Temple and Schur bounds for Ni₄ as a triangle with a dangling site

All 4 sites are Ni²⁺ (s = 1). H = Σ J Sᵢ·Sⱼ over 4 bonds (model values, cm⁻¹):
J = 25 on 1–3, 2–3
J = 20 on 3–4
J = 18 on 1–2
Bound E(S), the lowest energy of total spin S, and find the ground state's spin.

Bounds are rounded outwards (lower ones down, upper ones up), and the squared elements w and the terms of Schur's sum are rounded up. Errors and differences come from the printed numbers.

With S(…) summing spins, H is H₀ = 18 S₁·S₂ + 25 S(1,2,4)·S₃ plus V = −5 S₃·S₄. If S(1,2) and S(1,2,4) have spins a and b, H₀ has Kambe's levels ε = 9 a(a+1) − 12.5 b(b+1) + 12.5 S(S+1) − 61. Also −5 S₃·S₄ ≥ −5×1×1 = −5.

By Weyl, a sector's nth level is at least its nth ε − 5; ρ is this bound for n = 2. Its first Kambe state has ⟨H⟩ = η ≥ E, where each bond of V adds J × projection factors × the dot product of the groups it joins. V's squared elements w to other states follow from 6j symbols, and only nonzero ones are listed. Temple gives E ≥ η − Σw/(ρ − η) if η < ρ. The Schur complement gives E ≥ L if L < ρ and Σ w/(ε − 5 − L) ≤ η − L.

S = 1, 6 multiplets: (a, b) = (1, 2) at ε = −93, (0, 1) at −61, (2, 2) at −57, (1, 1) at −43, …
  η = −93 − 5×(1/2)×(−3) = −85.5, and ρ = −66.
  To (1, 1) at −43: w = 5²×5/12 < 10.42
  Temple: E ≥ −85.5 − 10.42/19.5 ≥ −86.035.
  Schur: L = −85.776 works, as 10.42/37.776 ≤ 0.2759 ≤ 0.276.

S = 0, 3 multiplets: (a, b) = (0, 1) at ε = −86, (1, 1) at −68, (2, 1) at −32.
  η = −86 − 5×(−2) = −76, and ρ = −73.
  Every w vanishes, so E = η.

S = 2, 6 multiplets: (a, b) = (2, 3) at ε = −82, (1, 2) at −43, (0, 1) at −11, (2, 2) at −7, …
  η = −82 − 5×(1/3)×(−4) = −226/3, between −75.3334 and −75.3333, and ρ = −48.
  To (2, 2) at −7: w = 5²×28/45 < 15.56
  Temple: E ≥ −75.3334 − 15.56/27.3333 ≥ −75.903.
  Schur: L = −75.579 works, as 15.56/63.579 ≤ 0.2448 ≤ 0.2456.

Diagonalization certifies −85.732824 ≤ E(1) ≤ −85.732823. Errors from that upper end, relative to η − E ≈ −85.5 + 85.732823 = 0.232823, with Schur and Ritz keeping the lowest Kambe states exactly:
  Weyl: ≥ −98 (5269%)
  Temple: ≥ −86.035 (130%)
  1 to 3 states: ≥ −85.776 (19%), ≤ −85.5 (100%)
  5 states: ≥ −85.732824 (<0.01%), ≤ −85.732823 (<0.01%)
With the true second level, about −56.00, in place of ρ, Temple's formula would give −85.5 − 10.42/29.5 ≈ −85.853, an error of 52%.

For other spins Weyl gives E(3) ≥ −12 from (2, 3), E(4) ≥ 88 from (2, 3). So S = 1 is lowest, by between −76 + 85.732823 = 9.732823 and −76 + 85.732824 = 9.732824 cm⁻¹.